40 bosons on Haldane's sphere at 2l = 19 with V₀ repulsion

N = 40 bosons share the 20 orbitals of one Landau level on a sphere, a finite shell with l = 19/2. That is one flux quantum above the value 2l = (1/2) N − 2 of the Read–Rezayi ν = 2 state. With n_m the number of pairs of angular momentum 2l − m (m even), and Haldane's pseudopotentials V_m as coefficients,
H = n₀.
Bound the ground-state energy E.

Bounds are rounded outwards (lower ones down, upper ones up), and the certificate's constant down. Gaps come from the printed numbers, and the shares of the excess are rounded to sum to 100%.

The 10 numbers n_m ≥ 0 sum to 780. Spread evenly over the pair states they give 144.86, the mean energy of all 1.4×10¹⁵ states. The occupations 4 0 0 0 13 0 0 0 0 0 0 0 15 0 0 0 0 0 8 0 of the L_z orbitals give E ≤ 85.50. An unrestricted condensate (0.2 s) gives E ≤ 90.20. Gaps to the best upper bound are given as shares of the 59.36 gained below that mean.

Minimizing ⟨H⟩ over mean n_m, under conditions that every state obeys, bounds E from below. The rank-k density multipole has the square G_k = 40 + 2 Σ R_k(m) n_m ≥ 0, where the 6j symbol in R_k(m) = 20(−1)^m{19/2 19/2 19−m; 19/2 19/2 k} makes it a polynomial in x = (19 − m)(20 − m)/199.5 − 1: R₁ = x, R₂ = (399 x² + 2 x − 133)/264.
The G_k with k ≤ 2 leave the bound at the trivial 0.
With G₁, …, G₃ alone, the minimum 2.05 has n₀ ≈ 2.05, n₂ ≈ 386.66, n₁₀ ≈ 312.09 and n₁₂ ≈ 79.20, where R₃ ≈ 0.547, −0.425, 0.418, 0.159 and G₁ = G₂ = G₃ = 0. Dually, with rounded multipliers, every V_m ≥ 0.0369 + 0.3542 R₁ + 0.5397 R₂ + 0.4443 R₃, and Σ R_k n_m ≥ −20, so E ≥ 780·0.0369 − 20·1.3382 ≥ 2.01.
With G₁, …, G₄ alone, the minimum 46.20 has n₀ ≈ 46.20, n₂ ≈ 282.57, n₈ ≈ 338.72, n₁₀ ≈ 30.23 and n₁₈ ≈ 82.28, where R₄ ≈ 0.365, −0.383, 0.024, −0.354, 0.900 and G₁ = G₂ = G₃ = G₄ = 0. Dually, again with rounded multipliers, every V_m ≥ 0.0935 + 0.3199 R₁ + 0.4576 R₂ + 0.3962 R₃ + 0.1685 R₄, so E ≥ 780·0.0935 − 20·1.3422 ≥ 46.08.
With G₁, …, G₅ alone, the minimum 59.45 has n₀ ≈ 59.4599, n₂ ≈ 235.10, n₆ ≈ 186.25, n₈ ≈ 131.19, n₁₂ ≈ 31.93 and n₁₄ ≈ 136.07, where R₅ ≈ 0.219, −0.080, −0.125, −0.350, 0.392, 0.312 and G₁ = G₂ = G₃ = G₄ = G₅ = 0.
With G₁, …, G₆ alone, the minimum 59.85 has n₀ ≈ 59.859, n₂ ≈ 233.24, n₆ ≈ 200.95, n₈ ≈ 102.57, n₁₂ ≈ 89.07, n₁₄ ≈ 79.00 and n₁₈ ≈ 15.30, where R₆ ≈ 0.118, 0.231, −0.309, 0.165, −0.158, −0.426, 0.789 and G₁ = G₂ = G₃ = G₄ = G₅ = G₆ = 0.
Each row gives the bound, and the multipole that its minimum violates most, both from unrounded n_m.
conditions | E ≥ | gap | worst multipole | time
G_k, k ≤ 2 | 0.00 | 144% | G₃ = −709 | <1 ms
G_k, k ≤ 3 | 2.05 | 141% | G₄ = −540 | <1 ms
G_k, k ≤ 4 | 46.20 | 66% | G₅ = −363 | <1 ms
G_k, k ≤ 5 | 59.45 | 44% | G₁₁ = −37 | 1 ms
G_k, k ≤ 6 | 59.85 | 43% | all ≥ 0 | 2 ms

A rounded certificate for the full linear program subtracts
0.1534 G₁ + 0.2004 G₂ + 0.1828 G₃ + 0.1192 G₄ + 0.0514 G₅ + 0.0113 G₆
from H, leaving the constant −28.74000 and pair energies ≥ 0.11350. So E ≥ 780·0.11350 − 28.74000 ≥ 59.79. The best trial state's excess of 25.71 over that sits, by unrounded values, in G₂ (26%), G₃ (24%), G₄ (17%), G₁ (15%), G₅ (9%) and n₄ (6%), with the other 3% in smaller terms. The unrounded certificate, which isn't printed, proves the stronger 59.85.

In all, 59.85 ≤ E ≤ 85.50, with the lower bound from the unrounded certificate.

The mean n_m at each optimum, and the structure factor from all the unrounded n_m (uncertified):
m | x | spread evenly | linear program | best trial
0 | 0.90 | 144.86 | 59.86 | 85.50
2 | 0.53 | 130.00 | 233.24 | 190.99
4 | 0.20 | 115.14 | 0 | 57.51
6 | −0.09 | 100.29 | 200.95 | 146.33
8 | −0.34 | 85.43 | 102.57 | 100.95
10 | −0.55 | 70.57 | 0 | 43.46
12 | −0.72 | 55.71 | 89.07 | 61.93
14 | −0.85 | 40.86 | 79.00 | 56.58
16 | −0.94 | 26.00 | 0 | 35.84
18 | −0.99 | 11.14 | 15.30 | 0.91
G_k/40 for k = 1, …, 12, linear program: 0, 0, 0, 0, 0, 0, 8.16, 8.02, 1.39, 2.56, 0.28, 1.94.
Best trial: 0.65, 0.85, 0.84, 0.93, 1.09, 1.40, 6.22, 4.54, 3.28, 1.99, 2.21, 2.02.

Adding ⟨H⟩ ≤ 85.5 and extremizing each quantity proves that every ground state has 93.71 ≤ ⟨n₂⟩ ≤ 268.68, ⟨G₇⟩ ≤ 436.08 and G₁ ≤ 166.5. As L(L + 1) = 99.75 G₁, its angular momentum is L ≤ 128, out of a possible 380.